Lower bounds from smaller clusters, for charges (+3, +3, −2, −4) of masses (3, 3, 2, 1)

Four point charges move in continuous three-dimensional space, with H = Σ pᵢ²/2mᵢ + Σᵢ<ⱼ qᵢqⱼ/rᵢⱼ and ħ = 1. Particles 1 to 4 have charges +3, +3, −2, −4 and masses 3, 3, 2, 1. E is the bottom of the spectrum, at zero total momentum, with identical particles symmetric in space. Labels such as 13 name groups of particles. Bound E by splitting H.

Bounds are rounded outwards (lower ones down, upper ones up). Gaps, and percentages of them, come from the printed numbers.

If H is split into pieces, E is at least the sum of their ground energies. An attraction −g/r with kinetic energy νk²/2, where the momentum k is conjugate to the separation, has the ground energy −g²/(2ν). An isolated pair has ν = 1/mᵢ + 1/mⱼ:
attracting pairs | g | ν | energy alone
13, 23 | 6 | 5/6 | −21.6
14, 24 | 12 | 4/3 | −54

Drop the repulsions (12, 34) and divide each particle's kinetic energy equally among its attractions. Rounded down, the pairs get ν₁₃ = ν₂₃ = 5/12; ν₁₄ = ν₂₄ = 2/3, so E ≥ −½[2 × 36/(5/12) + 2 × 144/(2/3)] = −302.40. Better, particle 1 gives 0.33 to 13 and 0.67 to 14; 2 gives 0.33 to 23 and 0.67 to 24; 3 gives 0.5 to 13 and 0.5 to 23; 4 gives 0.5 to 14 and 0.5 to 24. Then ν₁₃ = ν₂₃ = 0.36; ν₁₄ = ν₂₄ = 0.7233, and E ≥ −½[2 × 36/0.36 + 2 × 144/0.7233] ≥ −299.09.

At zero total momentum p₁ can be eliminated, and any combination Σcₙpₙ with cⱼ − cᵢ = 1 (and c₁ = 0) is conjugate to the separation of i and j. A semidefinite program picks
k₁₃ = 0.431p₂ + p₃ + 0.281p₄, ν₁₃ = 0.532
k₁₄ = 0.482p₂ + 0.314p₃ + p₄, ν₁₄ = 1.008
k₂₃ = −0.431p₂ + 0.569p₃ − 0.15p₄, ν₂₃ = 0.532
k₂₄ = −0.482p₂ − 0.168p₃ + 0.518p₄, ν₂₄ = 1.008
To three decimals, Σνk² is 0.666p₂² + 0.832p₃² + 1.332p₄² + 0.666p₂·p₃ + 0.666p₂·p₄ + 0.666p₃·p₄, and twice the kinetic energy is 0.667p₂² + 0.833p₃² + 1.333p₄² + 0.667p₂·p₃ + 0.667p₂·p₄ + 0.667p₃·p₄. Unrounded, the latter minus the former is positive semidefinite. So E ≥ −½[2 × 36/0.532 + 2 × 144/1.008] ≥ −210.53.

A triple can also keep part of a repulsion. Each takes a positive part of the kinetic form, which fixes its three ν (rounded here, with their shares of the isolated values; the rest of each is spent in triples that lack that pair). Its energy is at least inf (hφ)/φ for its Hamiltonian h and any φ > 0 (Barta). Here log φ is a polynomial of 255 terms in compactified distances, and Bernstein expansions verify the infimum. With optimized shares:
134 (and likewise 234): potential −4.38/r₁₃ − 3.36/r₁₄ + 4/r₃₄, with ν₁₃ = 0.5034 (60%), ν₁₄ = 0.3406 (26%), ν₃₄ = 0.0987 (6.6%). Its pair 13 alone would have −19.05, and the triple is above −19.178.
123: potential −1.62/r₁₃ − 1.62/r₂₃ + 1.17/r₁₂, with ν₁₃ = 0.2464 (30%), ν₂₃ = 0.2464 (30%), ν₁₂ = 0.0121 (1.8%). Its pair 13 alone would have −5.325, and the triple is above −7.667.
124: potential −8.64/r₁₄ − 8.64/r₂₄ + 7.83/r₁₂, with ν₁₄ = 0.9738 (73%), ν₂₄ = 0.9738 (73%), ν₁₂ = 0.0992 (15%). Its pair 14 alone would have −38.33, and the triple is above −46.343.
So E ≥ −2 × 19.178 − 7.667 − 46.343 ≥ −92.37.

From above, 200 correlated Gaussians give E ≤ −83.69, in ball arithmetic. Relative to that energy:
pieces | E ≥ | gap | seconds
pairs, equal shares | −302.40 | 261% | –
pairs, tuned shares | −299.09 | 257% | –
pairs, mixed momenta | −210.53 | 152% | 0.02
triples | −92.37 | 10% | 80
Thus −92.37 ≤ E ≤ −83.69, from the row for triples. Triples close 93% of the gap that pairs leave.

The rest is uncertified. The triples' own trial energies add up to −91.99, so up to about 4.4% of their gap comes from bounding them, and the rest from the splitting. With the repulsions dropped, the best triples would give about −203. In the Gaussian state the repulsion is 40.1 (12) and 31.4 (34), or 56% of the pairs' gap of 126.84. Each triple's mean in that state exceeds its bound. The last column is the loss, relative to |E|, of the best splitting without that triple and its copies.
triple | mean | excess, over all copies | loss without it
134 (×2) | −16.544 | 5.268 | 45%
123 | −6.613 | 1.054 | 1.1%
124 | −43.998 | 2.345 | 54%

The relaxations' optimal ⟨1/r⟩, beside the Gaussian state's:
pairs | coupling | pairs' optimum | triples' optimum | Gaussians
12 | +9 | dropped | 4.2 | 4.45
13, 23 | −6 | 11.3 | 6.2 | 5.46
14, 24 | −12 | 11.9 | 7.2 | 7.23
34 | +8 | dropped | 3.4 | 3.93